Density-matrix bounds for triplet SiCS as Si–C–S bends, (8e, 7o)

The model geometry, chosen for the triplet, is linear, with these bond lengths in Å: Si–C 1.75; C–S 1.57. From there the angle Si–C–S is set to θ = 90°, 105°, 120°, 135°, 150°, 165° and 180°. At each point H is the Coulomb Hamiltonian of 8 electrons in the 7 natural orbitals of a ³A″ CASSCF/cc-pVDZ solution, with 14 inner orbitals (12 a′, 2 a″) kept full. This finite model is defined by its integrals in double precision, and its lower bounds say nothing about the continuum.

Orbitals at 165° (Cs labels; main atomic weights):
1 (a′): on Si; Si 3s 74%, Si 3p 23%
2 (a′): in-plane π(C–S); S 3p 57%, C 2p 37%
3 (a″): π(C–S); S 3p 58%, C 2p 37%
4 (a′): mixed; Si 3p 49%, S 3p 30%
5 (a″): mixed π; Si 3p 50%, S 3p 29%
6 (a′): in-plane π*(Si–C, C–S); Si 3p 47%, C 2p 40%
7 (a″): π*(Si–C, C–S); Si 3p 46%, C 2p 41%

E(θ) is H's lowest triplet eigenvalue, in millihartree (mEh) from −724.236 hartree. The correlation energy will mean its depth below Φ, the high-spin determinant of these orbitals with most weight in that state. How do the lower bounds hold up along this path, and what do they prove about its shape?

Energy bounds are rounded outwards (lower ones down, upper ones up). The gaps and percentages that follow come from the printed numbers.

⟨H⟩ is linear in the one- and two-electron density matrices (the moments), so its minimum under conditions that every state obeys is a lower bound, here certified in interval arithmetic. The minimizing moments are called the optimum. With annihilators a, occupations n = a†a and their total N, ⟨B†B⟩ ≥ 0 for any linear combination B of monomials aa (D), a†a† (Q) or a†a (G). For aaa (T1) or a†aa (T2), the three-electron terms cancel in ⟨B†B + BB†⟩ ≥ 0. With S_z = S = 1, the sum rules are ⟨X(N↑ − 5)⟩ = ⟨X(N↓ − 3)⟩ = ⟨XS₊⟩ = 0 for X = 1 or a†a.

Full CI gives the trial state Ψ (³A″), which is numerically exact, so the gaps below are the lower bounds' own slack.
θ | natural occupations | weight of Φ | correlation energy | E ≤
90° | 1.96 1.95 1.95 1.01 1.00 0.07 0.06 | 0.91 | 52.5 | −7.083
105° | 1.96 1.95 1.94 1.02 1.00 0.07 0.07 | 0.91 | 58.0 | −17.173
120° | 1.95 1.94 1.94 1.01 1.00 0.08 0.08 | 0.89 | 65.1 | −29.826
135° | 1.95 1.94 1.94 1.00 0.99 0.09 0.08 | 0.89 | 69.2 | −46.242
150° | 1.96 1.94 1.94 1.00 1.00 0.08 0.08 | 0.89 | 67.3 | −58.067
165° | 1.97 1.94 1.94 1.00 1.00 0.07 0.07 | 0.90 | 65.2 | −64.764
180° | 1.97 1.94 1.94 1.00 1.00 0.07 0.07 | 0.90 | 64.4 | −66.945

Lower bounds, with each gap as a share of the correlation energy:
θ | DQ | DQG | DQG+T1 | DQG+T1+T2
90° | −256 (474%) | −17.96 (21%) | −9.92 (5.4%) | −7.481 (0.76%)
105° | −282 (457%) | −27.86 (18%) | −20.61 (5.9%) | −17.624 (0.78%)
120° | −307 (426%) | −40.87 (17%) | −33.55 (5.7%) | −30.425 (0.92%)
135° | −327 (406%) | −55.87 (14%) | −50.16 (5.7%) | −46.897 (0.95%)
150° | −334 (410%) | −66.22 (12%) | −61.61 (5.3%) | −58.642 (0.85%)
165° | −336 (416%) | −71.65 (11%) | −67.89 (4.8%) | −65.243 (0.73%)
180° | −336 (418%) | −73.24 (9.8%) | −69.88 (4.6%) | −67.381 (0.68%)
mean seconds | 0.3 | 0.4 | 0.9 | 7.1

Next is the DQG optimum, uncertified. An eigenvalue is the least value of a condition's mean square over B with coefficients of norm 1 (– if above −10⁻⁵).
θ | DQG gap | largest difference from Ψ's occupations | T1 eigenvalue | T2 eigenvalue | gap closed by T1
90° | 10.877 | 0.034 | −0.022 | −0.036 | 74%
105° | 10.687 | 0.031 | −0.024 | −0.037 | 68%
120° | 11.044 | 0.030 | −0.024 | −0.042 | 66%
135° | 9.628 | 0.027 | −0.020 | −0.032 | 59%
150° | 8.153 | 0.022 | −0.016 | −0.025 | 57%
165° | 6.886 | 0.017 | −0.013 | −0.020 | 55%
180° | 6.295 | 0.016 | −0.010 | −0.016 | 53%

At 90°, Ψ has the leading weights |2221100⟩ 0.914, |2201102⟩ 0.010, |1122110⟩ 0.0064 (digits are occupations of that point's natural orbitals, in order). The DQG optimum violates T1, for example on orbitals 2 [π(C–S)], 5 [mixed π] and 6 [π*(Si–C)]. For B = a₆↓a₅↓a₂↓ (braces are anticommutators), {B†, B} = n₂↓n₅↓n₆↓ + (1−n₂↓)(1−n₅↓)(1−n₆↓) = 1 − n₂↓ − n₅↓ − n₆↓ + n₂↓n₅↓ + n₂↓n₆↓ + n₅↓n₆↓ has the mean 0.003 in Ψ, but −0.004 in that optimum. Alone, this inequality, the better of two tried, gives E ≥ −17.92, closing 0.4% of the gap.

At 120°, where the DQG gap is largest in mEh, Ψ has the leading weights |2221100⟩ 0.892, |2220011⟩ 0.010, |2211110⟩ 0.0085. The DQG optimum violates T1, for example on orbitals 1 [mixed], 2 [in-plane π(Si–C, C–S)], 4 [in-plane π*(C–S)] and 7 [in-plane π*(Si–C)]. Take B₁ = a₄↑a₂↓a₁↓ and B₂ = a₇↑a₄↓a₁↓.
rounded mean of | Ψ | DQG
{B₁†, B₁} = n₁↓n₂↓n₄↑ + (1−n₁↓)(1−n₂↓)(1−n₄↑) = 1 − n₁↓ − n₂↓ − n₄↑ + n₁↓n₂↓ + n₁↓n₄↑ + n₂↓n₄↑ | 0.918 | 0.926
{B₂†, B₂} = n₁↓n₄↓n₇↑ + (1−n₁↓)(1−n₄↓)(1−n₇↑) | 0.012 | 0.002
{B₁†, B₂} = [n₁↓ + (1−n₁↓)]a†₂↓a†₄↑a₇↑a₄↓ = a†₂↓a†₄↑a₇↑a₄↓ | 0.063 | 0.086
In the last column the cross term's size exceeds the Cauchy–Schwarz limit √(0.926×0.002) = 0.043. For B = B₁ − 8B₂, ⟨B†B + BB†⟩ = 0.926 + 64×0.002 − 16×0.086 = −0.322, against 0.678 in Ψ. Alone, this 2×2 block gives E ≥ −40.83, closing 0.4% of the gap.

That optimum also violates T2, for example on orbitals 3 [π(C–S)], 5 [mixed π], 6 [π*(Si–C, C–S)] and 7 [in-plane π*(Si–C)]. Take B₁ = a†₇↑a₆↓a₃↓ and B₂ = a†₇↑a₅↓a₃↓.
rounded mean of | Ψ | DQG
{B₁†, B₁} = n₃↓n₆↓(1−n₇↑) + (1−n₃↓)(1−n₆↓)n₇↑ = n₇↑ + n₃↓n₆↓ − n₃↓n₇↑ − n₆↓n₇↑ | 0.0040 | 0.0104
{B₂†, B₂} = n₃↓n₅↓(1−n₇↑) + (1−n₃↓)(1−n₅↓)n₇↑ | 0.0061 | −0.0003
{B₁†, B₂} = [n₃↓(1−n₇↑) − (1−n₃↓)n₇↑]a†₆↓a₅↓ = (n₃↓ − n₇↑)a†₆↓a₅↓ | −0.0018 | −0.0079
The last column's −0.0003 for B₂ is already impossible, and the cross term makes it worse. For B = B₁ + B₂, ⟨B†B + BB†⟩ = 0.0104 − 0.0003 − 2×0.0079 = −0.0057, against 0.0065 in Ψ. Alone, this 2×2 block gives E ≥ −40.84, closing 0.3% of the gap.

At 165°, Ψ has the leading weights |2221100⟩ 0.900, |2220011⟩ 0.019, |2112200⟩ 0.0095. The DQG optimum violates T1, for example on orbitals 1 [on Si], 4 [mixed], 5 [mixed π], 6 [in-plane π*(Si–C, C–S)] and 7 [π*(Si–C, C–S)]. Take B₁ = a₅↑a₄↑a₁↓ and B₂ = a₇↑a₆↑a₁↓.
rounded mean of | Ψ | DQG
{B₁†, B₁} = n₁↓n₄↑n₅↑ + (1−n₁↓)(1−n₄↑)(1−n₅↑) = 1 − n₁↓ − n₄↑ − n₅↑ + n₁↓n₄↑ + n₁↓n₅↑ + n₄↑n₅↑ | 0.949 | 0.934
{B₂†, B₂} = n₁↓n₆↑n₇↑ + (1−n₁↓)(1−n₆↑)(1−n₇↑) | 0.024 | 0.011
{B₁†, B₂} = [n₁↓ + (1−n₁↓)]a†₄↑a†₅↑a₇↑a₆↑ = a†₄↑a†₅↑a₇↑a₆↑ | 0.133 | 0.133
In the last column the cross term's size exceeds the Cauchy–Schwarz limit √(0.934×0.011) = 0.101. For B = B₁ − 6B₂, ⟨B†B + BB†⟩ = 0.934 + 36×0.011 − 12×0.133 = −0.266, against 0.217 in Ψ. Alone, this 2×2 block gives E ≥ −71.59, closing 0.9% of the gap.

That optimum also violates T2, for example on orbitals 1 [on Si] and 7 [π*(Si–C, C–S)]. For B = a†₁↑a₇↑a₁↓, {B†, B} = (1−n₁↑)n₁↓n₇↑ + n₁↑(1−n₁↓)(1−n₇↑) = n₁↑ − n₁↑n₁↓ − n₁↑n₇↑ + n₁↓n₇↑ has the mean 0.001 in Ψ, but −0.003 in that optimum. Alone, this inequality gives E ≥ −71.63, closing 0.3% of the gap.

One point's lower bound and another's upper bound enclose E(90°) − E(180°), which the trial energies put at 59.862.
conditions | at least | at most | width over that
DQG | −17.96 − (−66.945) = 48.985 | −7.083 − (−73.24) = 66.157 | 29%
DQG+T1 | −9.92 − (−66.945) = 57.025 | −7.083 − (−69.88) = 62.797 | 9.6%
DQG+T1+T2 | −7.481 − (−66.945) = 59.464 | −7.083 − (−67.381) = 60.298 | 1.4%
DQG+T1+T2 proves that 180° is the lowest of these points in this orbital space, whereas DQG+T1 cannot rule out 165°.